One electron on the bare nuclei of propane

The 11 nuclei of C₃H₈ are fixed by this idealized Z-matrix, in bohr and degrees:
C1
C2 C1 2.85
C3 C2 2.85 C1 112
H4 C1 2.05 C2 111 C3 60
H5 C1 2.05 C2 111 C3 −60
H6 C1 2.05 C2 110 C3 180
H7 C2 2.05 C1 109 H4 −60
H8 C2 2.05 C1 109 H4 180
H9 C3 2.05 C2 110 C1 180
H10 C3 2.05 C2 111 C1 −60
H11 C3 2.05 C2 111 C1 60
One nonrelativistic electron in ℝ³ has H = −½Δ − Σ Zᵢ/rᵢ in atomic units. We enclose the deepest levels of this ion, C₃H₈²⁵⁺.

Bounds are rounded outwards (lower ones down, upper ones up). Percentages come from the printed numbers.

Near a nucleus Z, the other 10 attract by Φ + U₁ + U₂ + …, where the multipole Uₗ has the angular mean square (Mₗrˡ)²/(2l+1), so M₁ is the field. Its 1s level should be near e = −Z²/2 − Φ. Distances are shown rounded, but all sums use them unrounded.
C1: Φ = 6/2.85 + 6/4.73 + 3×1/2.05 + 2×1/4.02 + 1/6.50 + 2×1/5.22 ≈ 5.874, so e ≈ −23.874. The fields, 0.74 from C2, 0.27 from C3, 0.24 from H4, 0.24 from H5 and 6 more, combine to M₁ = 0.904; M₂ = 0.210 and M₃ = 0.199.
C2: Φ = 2×6/2.85 + 4×1/4.06 + 2×1/4.04 + 2×1/2.05 ≈ 6.666, so e ≈ −24.666. The fields, 0.74 from C1, 0.74 from C3, 0.24 from H7, 0.24 from H8 and 6 more, combine to M₁ = 0.732; M₂ = 0.211 and M₃ = 0.227.
C3: Φ = 6/4.73 + 6/2.85 + 2×1/5.22 + 1/6.50 + 2×1/4.003 + 3×1/2.05 ≈ 5.875, so e ≈ −23.875. The fields, 0.74 from C2, 0.27 from C1, 0.24 from H9, 0.24 from H10 and 6 more, combine to M₁ = 0.905; M₂ = 0.210 and M₃ = 0.199.

Cutting space into disjoint balls and their exterior, with Neumann conditions, lowers every level. For a nucleus alone in a ball of radius d, the slopes of hydrogen's regular s and p solutions at Zd give floors, in units of Z²: C (d = 0.9) has its first two levels above −0.504×36 and −0.183×36; H (d = 0.6) has no level under −2.557. In C2's ball the others attract by at most Σ Z/(distance − 0.9) ≈ 2×6/1.95 + 4×1/3.16 + 2×1/3.14 + 2×1/1.15, which rounds up to 9.8. The exterior's potential is harmonic, so it is lowest on some ball's surface. For each ball, here are that attraction, the floors under its first two levels, and the floor under the potential on its surface.
ball | others | first | second | surface
C1, C3 | 8.6 | −26.8 | −15.2 | −15.3
C2 | 9.8 | −28.0 | −16.4 | −16.5
H7 (the worst H) | 9.4 | −12.0 | – | −11.1
So at most 3 levels lie under ρ = −16.5, set by C2's surface, and the ground energy is at least −28, against −338 for the united atom.

With that count, Temple's lower bound lies about σ²/(−16.5 − e) under the energy of a trial function with variance σ². A plain 1s has σ² ≈ M₁²/Z² + 9M₂²/2Z⁴ + 45M₃²/Z⁶. The factor 1 + Σ Uₗ(1/(lZ²) + r/((l+1)Z)), over l ≤ L, cancels those multipoles and gains about 9M₁²/4Z⁴ + 15M₂²/2Z⁶ + 525M₃²/8Z⁸.
C1: σ² ≈ 0.904²/36 + 0.210²/288 + 0.199²/1037 ≈ 0.023, and with every remainder bounded it is at most 0.024, costing 0.024/7.37 = 0.0033. Polarizing gains 0.0014 + 7.1×10⁻⁶ + 1.5×10⁻⁶, and leaves σ² ≤ 0.00032, 8.1×10⁻⁵, 3.1×10⁻⁵ for L = 1, 2, 3.
C2: σ² ≈ 0.732²/36 + 0.211²/288 + 0.227²/1037 ≈ 0.015, and with every remainder bounded it is at most 0.016, costing 0.016/8.17 = 0.0020. Polarizing gains 0.00093 + 7.2×10⁻⁶ + 2.0×10⁻⁶, and leaves σ² ≤ 0.00025, 7.8×10⁻⁵, 1.6×10⁻⁵ for L = 1, 2, 3.
C3: σ² ≈ 0.905²/36 + 0.210²/288 + 0.199²/1037 ≈ 0.023, and with every remainder bounded it is at most 0.024, costing 0.024/7.38 = 0.0033. Polarizing gains 0.0014 + 7.1×10⁻⁶ + 1.5×10⁻⁶, and leaves σ² ≤ 0.00032, 8.1×10⁻⁵, 3.1×10⁻⁵ for L = 1, 2, 3.

Lehmann's method treats the 3 functions together: if (H−λ)(H−ρ) is negative on the span of m of them, m levels lie between λ and ρ. Terms between sites are bounded by Cauchy–Schwarz. This and Ritz's upper bounds take 0.3 s of interval arithmetic. The table has each level's enclosure without polarization, its widths before rounding as L grows, and the best enclosure.
level | near | L=0 | widths at L=1, 2, 3 | best | width/Φ
1 | C2 | [−24.6675, −24.6655] | 3×10⁻⁵, 1×10⁻⁵, 2×10⁻⁶ | [−24.666486, −24.666483] | 5×10⁻⁵%
2 | C3 | [−23.8784, −23.8752] | 4×10⁻⁵, 1×10⁻⁵, 5×10⁻⁶ | [−23.876662, −23.876656] | 0.0001%
3 | C1 | [−23.8768, −23.8735] | 4×10⁻⁵, 1×10⁻⁵, 5×10⁻⁶ | [−23.874994, −23.874988] | 0.0001%

Only the rounding of the Z-matrix makes Φ differ within {C1, C3}, which symmetry would make equivalent. The C levels spread over at least 0.791, from C2 up to C1. To more digits C3's e is in [−23.8752216, −23.8752215], so level 2 lies between 0.00143 and 0.00145 below it. The balls' −28 was 14% too low.